Zero-point energy of ⁴⁰Ca¹²C from local energies

The ³Σ⁻ state of ⁴⁰Ca¹²C, not rotating and with electron spin ignored, is modelled in cm⁻¹ on the whole line by

H = −3.087 d²/dx² + V, V = 18430y² + 500y³ + 400y⁴, y = 1 − e⁻ˣ < 1.

Here x = 1.3(r − 2.297) for a bond length r in Å, and the reduced mass 9.2288 u gives the kinetic coefficient K = 3.087. V was fitted to B3LYP/def2-TZVPP energies from 2.00 to 2.80 Å (rms error 6 cm⁻¹ about its unrounded minimum) and made to keep a single well outside that range; the rounded numbers define H.

Enclose the lowest eigenvalue E₀, and test the spectroscopic formulas for ⁴⁰Ca¹²C against it. All claims are about this model, not about experiment.

Bounds, including any figure marked "at least", are rounded outwards (lower ones down, upper ones up). Slacks and percentages come from the printed numbers.

Expanding, V = 18430(x² − 0.9729x³ + 0.5643x⁴ + …). Perturbation theory then gives levels Y₀₀ + ωₑ(v + ½) − ωₑxₑ(v + ½)², with ωₑ = 2√(3.087·18430) = 477.046790, ωₑxₑ = 2.865137 and Dunham's constant Y₀₀ = 0.014159.

A Morse curve D(y − η)² has levels (2v + 1)√(KD)(1 − η) − K(v + ½)². With D = 18282 and η = −0.00015, V minus that curve is about −0.0004113 − 5.485y + 148y² + 500y³ + 400y⁴, which is at least −0.049 (lowest at y = 0.017). So

E₀ ≥ √(3.087·18282)·1.00015 − 3.087/4 − 0.049 ≥ 236.77.

For A = d/dx + W(y), H = K A†A + U with U = V − KW² + K(1 − y)dW/dy, so E₀ ≥ min U. A linear W repeats the Morse comparison. A term wy² in W would cancel the 500y³ at w ≈ 1.05, and keeps U bounded below for |w| < √(400/3.087) = 11.4. Take

W = −0.48644 + 77.27y + 1.047y²,
U ≈ 237.802 − 0.004823y − 4.725y² + 0.513y³ + 396.6y⁴.

U has minima 237.7881 at y = −0.077 and 237.7878 at y = 0.077, so E₀ ≥ 237.787. That removes 97% of the Morse bound's slack. It is still 0.034 under the best upper bound below, 237.8210696. In an uncertified grid solution the discarded K⟨A†A⟩ accounts for 1.4×10⁻⁵ cm⁻¹, and the rest is the mean of U above the bound.

From above, take φ = exp(−76.82x − 77.3e⁻ˣ). Integrating by parts, 154.6⟨yⁿ⁺¹⟩ = (0.96 − n)⟨yⁿ⟩ + n⟨yⁿ⁻¹⟩, so ⟨y⟩ = 0.006210, ⟨y²⟩ = 0.00646669869, ⟨y³⟩ = 3.6829×10⁻⁵ and ⟨y⁴⟩ = 0.00012500. The kinetic energy is 3.087·76.82/2, and

E₀ ≤ ⟨H⟩ ≈ 118.571670 + 119.181257 + 0.018415 + 0.050000, at most 237.82135.

The local energy Hφ/φ ≈ 237.914 − 9.545y − 15.72y² + 500y³ + 400y⁴ has variance σ² = 0.38792. Also V ≥ 18300(y + 0.0005)² − 1, which puts E₁ above 705.4. Temple's inequality, E₀ ≥ ⟨H⟩ − σ²/(E₁ − ⟨H⟩), then lowers ⟨H⟩ by 0.38792/(705.4 − 237.82135) ≈ 0.000830, to E₀ ≥ 237.82051.

Now multiply φ by a polynomial F(y). Any positive ψ gives Barta's bound E₀ ≥ min Hψ/ψ, which is the factorization with W = −ψ′/ψ; a linear program chooses F for it. Temple's bound uses the F of lowest energy (Ritz's). Each slack is the distance below 237.8210696, relative to the anharmonic shift |E₀ − ωₑ/2| = 0.702.

degree ≤ | Barta | slack | Temple | slack | Ritz (upper) | time
0 | 129.90 | 15400% | 237.82051 | 0.080% | 237.82135 | 200 ms
2 | 237.14 | 97% | 237.82055 | 0.074% | 237.82134 | 400 ms
4 | 237.747 | 11% | 237.8210678 | 0.00026% | 237.8210700 | 500 ms
6 | 237.8193 | 0.25% | 237.8210695 | 1.4×10⁻⁵% | 237.8210696 | 700 ms
8 | 237.820991 | 0.011% | 237.8210695 | 1.4×10⁻⁵% | 237.8210696 | 1.2 s

Barta's certificate for degree ≤ 6 is F = 1 + 0.006592y + 0.015425y² − 0.33566y³ − 0.463y⁴ − 0.333y⁵ + 0.11y⁶. Its local energy dips to 237.81940 at y = −0.162, 237.81932 at y = −0.017 and 237.81934 at y = 0.117, while φ has an rms width of 0.080 in y. Sturm's theorem shows that neither F nor (H − 237.8193)(Fφ)/φ has a root with y ≤ 1.

Barta's bound passes Temple's for φ alone at degree 8. For ⁴⁰Ca¹²C the best enclosure is 237.8210695 ≤ E₀ ≤ 237.8210696 cm⁻¹. Hence ωₑ/2 = 238.523 is too high by at least 0.70, ωₑ/2 − ωₑxₑ/4 = 237.8071 is too low by at least 0.013 and ωₑ/2 − ωₑxₑ/4 + Y₀₀ = 237.821270 is too high by at least 0.00020.

Gaps and ratios use the printed bounds unless stated. Intermediate decimals and uncertified values are each rounded from full precision. The final lower bound is the table's at degree 6, and the worked certificates are lower rungs.